A sum of squares for an Anderson impurity model on a graph of six sites and seven bonds

The operator cᵢσ removes an electron of spin σ, with nᵢσ = c†ᵢσcᵢσ and nᵢ = nᵢ↑ + nᵢ↓. Summing over both spins, over all sites and over the bonds 1–2, 1–3, 2–4, 3–5, 4–5, 4–6, 5–6, H = −Σ t(c†ᵢσcⱼσ + h.c.) + Σ U nᵢ↑nᵢ↓ + Σ ε nᵢ. There are N particles. Enclose the lowest eigenvalue E₀ for
  (a) t = 1; U = 6 on site 1 and 0 elsewhere; ε = −3 on site 1 and 0 elsewhere; N = 2
  (b) t = 1; U = 8 on site 1 and 0 elsewhere; ε = −5 on site 1 and 0 elsewhere; N = 5

Bounds are rounded outwards (lower ones down, upper ones up). Unless stated otherwise, percentages come from the rounded numbers as printed.

(a) The aim is to write the energy as a constant plus squares A†A, whose means cannot be negative. H is unchanged by complex conjugation, ↑ ↔ ↓ and the site permutation (2 3)(4 5). Average the ground state over the group that these generate, and write ≃ between operators that then have equal means. Then H ≃ −6n₁↑ − 8c†₁↑c₂↑ − 8c†₂↑c₄↑ − 4c†₄↑c₅↑ − 8c†₄↑c₆↑ + 6n₁↑n₁↓. Take
  A₁ = 7 − 9n₁↑ − 9n₁↓ − 3n₂↑ − 3n₂↓ + 11n₃↑ − 5n₃↓ + 8c†₁↑c₃↑ − 8c†₃↑c₁↑ (a G condition, as squares of one-body operators are called)
    A₁†A₁ = 49 + 19n₁↑ − 45n₁↓ − 33n₂↑ − 33n₂↓ + 339n₃↑ − 45n₃↓ + 162n₁↑n₁↓ + 54n₁↑n₂↑ + 54n₁↑n₂↓ − 326n₁↑n₃↑ + 90n₁↑n₃↓ + 54n₁↓n₂↑ + 54n₁↓n₂↓ − 198n₁↓n₃↑ + 90n₁↓n₃↓ + 18n₂↑n₂↓ − 66n₂↑n₃↑ + 30n₂↑n₃↓ − 66n₂↓n₃↑ + 30n₂↓n₃↓ − 110n₃↑n₃↓ − (160c†₁↑c₃↑ + h.c.) ≃ 49 − 26n₁↑ + 228n₂↑ − 320c†₁↑c₂↑ + 162n₁↑n₁↓ − 128n₁↑n₂↑ − 92n₂↑n₂↓ − 36n₂↑n₃↑ − 36n₂↑n₃↓
  A₂ = n₄↓ − c†₄↓c₅↓ (a G condition)
    A₂†A₂ = n₄↓ + n₅↓ − n₄↓n₅↓ − (c†₄↓c₅↓ + h.c.) ≃ 2n₄↑ − 2c†₄↑c₅↑ − n₄↑n₅↑
  A₃ = 5n₆↑ − 4c†₆↑c₅↑ (a G condition)
    A₃†A₃ = 16n₅↑ + 25n₆↑ − 16n₅↑n₆↑ − (20c†₅↑c₆↑ + h.c.) ≃ 16n₄↑ + 25n₆↑ − 40c†₄↑c₆↑ − 16n₄↑n₆↑
  A₄ = 5n₃↓ − 4c†₃↓c₅↓ (a G condition)
    A₄†A₄ = 25n₃↓ + 16n₅↓ − 16n₃↓n₅↓ − (20c†₃↓c₅↓ + h.c.) ≃ 25n₂↑ + 16n₄↑ − 40c†₂↑c₄↑ − 16n₂↑n₄↑
  (Σn − 2) ≃ −2 + 2n₁↑ + 4n₂↑ + 4n₄↑ + 2n₆↑, whose mean is 0
Let W = A₁†A₁ + 80A₂†A₂ + 8A₃†A₃ + 8A₄†A₄ − 107(Σn − 2), and compare it with the energy term by term:
operator | coefficient in W | in 40H
c†₁↑c₂↑ | −320 | −320
c†₂↑c₄↑ | 8·(−40) = −320 | −320
c†₄↑c₅↑ | 80·(−2) = −160 | −160
c†₄↑c₆↑ | 8·(−40) = −320 | −320
n₁↑n₁↓ | 162 | 240
n₁↑ | −26 − 107·2 = −240 | −240
n₂↑ | 228 + 8·25 − 107·4 = 0 | 0
n₁↑n₂↑ | −128 | 0
n₂↑n₂↓ | −92 | 0
n₂↑n₃↑ | −36 | 0
n₂↑n₃↓ | −36 | 0
n₄↑ | 80·2 + 8·16 + 8·16 − 107·4 = −12 | 0
n₄↑n₅↑ | 80·(−1) = −80 | 0
n₆↑ | 8·25 − 107·2 = −14 | 0
n₄↑n₆↑ | 8·(−16) = −128 | 0
n₂↑n₄↑ | 8·(−16) = −128 | 0
1 | 49 − 107·(−2) = 263 | 0
So 40H ≃ W − 263 + 12n₄↑ + 14n₆↑ + 78n₁↑n₁↓ + 128n₁↑n₂↑ + 92n₂↑n₂↓ + 36n₂↑n₃↑ + 36n₂↑n₃↓ + 128n₂↑n₄↑ + 80n₄↑n₅↑ + 128n₄↑n₆↑. As ⟨W⟩ ≥ 0 and products of n's have means in [0, 1] and the other terms in [−½, ½], E₀ ≥ −6.575.

For an upper bound, fill the orbital (4, 3, 3, 3, 3, 2) with both spins. Then γᵢⱼ = ⟨c†ᵢcⱼ⟩ for one spin is the sum of vᵢvⱼ/|v|² over the orbitals v, so γ₁₁ = 2/7, γ₂₂ = γ₃₃ = γ₄₄ = γ₅₅ = γ₂₄ = γ₃₅ = γ₄₅ = 9/56, γ₆₆ = 1/14, γ₁₂ = γ₁₃ = 3/14, γ₄₆ = γ₅₆ = 3/28. By Wick's theorem, ⟨nᵢnⱼ⟩ = γᵢᵢγⱼⱼ − γᵢⱼ², without the last term for opposite spins, so ⟨n₁↑n₁↓⟩ = 4/49. This gives −8·(3/14) − 12·(9/56) − 8·(3/28) = −9/2 from the hopping, 6·(4/49) = 24/49 from the interaction and −6·(2/7) = −12/7 from the site terms. So ⟨H⟩ = −561/98 ≤ −5.7244.

Hence −6.575 ≤ E₀ ≤ −5.7244, a gap of 19% of the energy that the trial state gains by hopping (4.5). Numerically (uncertified) E₀ ≈ −6.1757, so the upper bound has 53% of the slack. Of the unrounded lower bound's slack in the ground state, in shares rounded to add up, the squares in turn hold 50%, 0%, under 1%, 12%, and the leftover terms 38%.

(b) Average as before. Then H ≃ −10n₁↑ − 8c†₁↑c₂↑ − 8c†₂↑c₄↑ − 4c†₄↑c₅↑ − 8c†₄↑c₆↑ + 8n₁↑n₁↓. Take
  A₁ = 2c₂↑ − 6c₃↑ − 2c₄↑ + 10c₅↑ − 7c₆↑
    A₁†A₁ = 4n₂↑ + 36n₃↑ + 4n₄↑ + 100n₅↑ + 49n₆↑ − (12c†₂↑c₃↑ + 4c†₂↑c₄↑ − 20c†₂↑c₅↑ + 14c†₂↑c₆↑ − 12c†₃↑c₄↑ + 60c†₃↑c₅↑ − 42c†₃↑c₆↑ + 20c†₄↑c₅↑ − 14c†₄↑c₆↑ + 70c†₅↑c₆↑ + h.c.) ≃ 40n₂↑ + 104n₄↑ + 49n₆↑ − 24c†₂↑c₃↑ − 128c†₂↑c₄↑ + 64c†₂↑c₅↑ + 56c†₂↑c₆↑ − 40c†₄↑c₅↑ − 112c†₄↑c₆↑
  A₂ = c₁↑ − 2c₂↑ − 2c₃↑ + 3n₁↓c₁↑
    A₂†A₂ = n₁↑ + 4n₂↑ + 4n₃↑ + 15n₁↑n₁↓ − (2c†₁↑c₂↑ + 2c†₁↑c₃↑ − 4c†₂↑c₃↑ + 6n₁↓c†₁↑c₂↑ + 6n₁↓c†₁↑c₃↑ + h.c.) ≃ n₁↑ + 8n₂↑ − 8c†₁↑c₂↑ + 8c†₂↑c₃↑ + 15n₁↑n₁↓ − 24n₁↑c†₁↓c₂↓
  A₃ = 4c†₂↑ + 3c†₃↑ + 5c†₄↑ + 4c†₅↑ + 4c†₆↑
    A₃†A₃ = 82 − 16n₂↑ − 9n₃↑ − 25n₄↑ − 16n₅↑ − 16n₆↑ − (12c†₂↑c₃↑ + 20c†₂↑c₄↑ + 16c†₂↑c₅↑ + 16c†₂↑c₆↑ + 15c†₃↑c₄↑ + 12c†₃↑c₅↑ + 12c†₃↑c₆↑ + 20c†₄↑c₅↑ + 20c†₄↑c₆↑ + 16c†₅↑c₆↑ + h.c.) ≃ 82 − 25n₂↑ − 41n₄↑ − 16n₆↑ − 24c†₂↑c₃↑ − 64c†₂↑c₄↑ − 62c†₂↑c₅↑ − 56c†₂↑c₆↑ − 40c†₄↑c₅↑ − 72c†₄↑c₆↑
  A₄ = 10c†₁↑c†₁↓ + 3c†₁↑c†₂↓ + 3c†₁↑c†₃↓ (a Q condition, as squares of pairs c†c† are called)
    A₄†A₄ = 118 − 118n₁↑ − 100n₁↓ − 9n₂↓ − 9n₃↓ + 100n₁↑n₁↓ + 9n₁↑n₂↓ + 9n₁↑n₃↓ − (30c†₁↓c₂↓ + 30c†₁↓c₃↓ + 9c†₂↓c₃↓ − 30n₁↑c†₁↓c₂↓ − 30n₁↑c†₁↓c₃↓ − 9n₁↑c†₂↓c₃↓ + h.c.) ≃ 118 − 218n₁↑ − 18n₂↑ − 120c†₁↑c₂↑ − 18c†₂↑c₃↑ + 100n₁↑n₁↓ + 18n₁↑n₂↓ + 120n₁↑c†₁↓c₂↓ + 18n₁↑c†₂↓c₃↓
  A₅ = 2c†₁↑c₁↓ − 3c†₁↑c₂↓ − 3c†₁↑c₃↓ (a G condition)
    A₅†A₅ = 4n₁↓ + 9n₂↓ + 9n₃↓ − 4n₁↑n₁↓ − 9n₁↑n₂↓ − 9n₁↑n₃↓ − (6c†₁↓c₂↓ + 6c†₁↓c₃↓ − 9c†₂↓c₃↓ − 6n₁↑c†₁↓c₂↓ − 6n₁↑c†₁↓c₃↓ + 9n₁↑c†₂↓c₃↓ + h.c.) ≃ 4n₁↑ + 18n₂↑ − 24c†₁↑c₂↑ + 18c†₂↑c₃↑ − 4n₁↑n₁↓ − 18n₁↑n₂↓ + 24n₁↑c†₁↓c₂↓ − 18n₁↑c†₂↓c₃↓
  (Σn − 5) ≃ −5 + 2n₁↑ + 4n₂↑ + 4n₄↑ + 2n₆↑, whose mean is 0
Let W = A₁†A₁ + 6A₂†A₂ + A₃†A₃ + A₄†A₄ + A₅†A₅ − 16(Σn − 5):
operator | in W | in 24H
c†₁↑c₂↑ | 6·(−8) − 120 − 24 = −192 | −192
c†₂↑c₄↑ | −128 − 64 = −192 | −192
c†₄↑c₅↑ | −40 − 40 = −80 | −96
c†₄↑c₆↑ | −112 − 72 = −184 | −192
n₁↑n₁↓ | 6·15 + 100 − 4 = 186 | 192
n₁↑ | 6 − 218 + 4 − 16·2 = −240 | −240
n₂↑ | 40 + 6·8 − 25 − 18 + 18 − 16·4 = −1 | 0
c†₂↑c₃↑ | −24 + 6·8 − 24 − 18 + 18 = 0 | 0
c†₂↑c₅↑ | 64 − 62 = 2 | 0
c†₂↑c₆↑ | 56 − 56 = 0 | 0
n₄↑ | 104 − 41 − 16·4 = −1 | 0
n₆↑ | 49 − 16 − 16·2 = 1 | 0
n₁↑c†₁↓c₂↓ | 6·(−24) + 120 + 24 = 0 | 0
n₁↑n₂↓ | 18 − 18 = 0 | 0
n₁↑c†₂↓c₃↓ | 18 − 18 = 0 | 0
1 | 82 + 118 − 16·(−5) = 280 | 0
So 24H ≃ W − 280 + n₂↑ + n₄↑ − n₆↑ − 2c†₂↑c₅↑ − 16c†₄↑c₅↑ − 8c†₄↑c₆↑ + 6n₁↑n₁↓. Thus E₀ ≥ (−280 − 1 − 1 − 8 − 4)/24 = −49/4 = −12.25.

For an upper bound, take the product (unnormalized; a ket lists its sites' occupations 0, ↑, ↓ or 2, and its own creation operators stand in the order of those sites, ↑ before ↓):
  3|2↑0⟩ − 3|20↑⟩ − 3|↑20⟩ − 3|↑↑↓⟩ − 3|↑↓↑⟩ + 3|↑02⟩ + 6|↓↑↑⟩ − 2|02↑⟩ + 2|0↑2⟩ on sites 1, 2 and 3, with ⟨c†₁↑c₂↑⟩ = ⟨c†₁↓c₂↓⟩ = ⟨c†₁↑c₃↑⟩ = ⟨c†₁↓c₃↓⟩ = 15/49, ⟨n₁↑n₁↓⟩ = 9/49, ⟨n₁↑⟩ = ⟨n₁↓⟩ = 27/49
  |200⟩ + |↑↓0⟩ + |↑0↓⟩ − |↓↑0⟩ − |↓0↑⟩ + |020⟩ + |0↑↓⟩ − |0↓↑⟩ + |002⟩ on sites 4, 5 and 6, with ⟨c†₄↑c₅↑⟩ = ⟨c†₄↓c₅↓⟩ = ⟨c†₄↑c₆↑⟩ = ⟨c†₄↓c₆↓⟩ = ⟨c†₅↑c₆↑⟩ = ⟨c†₅↓c₆↓⟩ = 1/3
The blocks are created one after another. Between two of them, hopping has mean 0, and densities are independent. This gives −8·(15/49) − 12·(1/3) = −316/49 from the hopping, 8·(9/49) = 72/49 from the interaction and −10·(27/49) = −270/49 from the site terms. So ⟨H⟩ = −514/49 ≤ −10.4897.

Hence −12.25 ≤ E₀ ≤ −10.4897, a gap of 27% of the energy that the trial state gains by hopping (6.449). Numerically E₀ ≈ −11.4924, so the upper bound has 57% of the slack.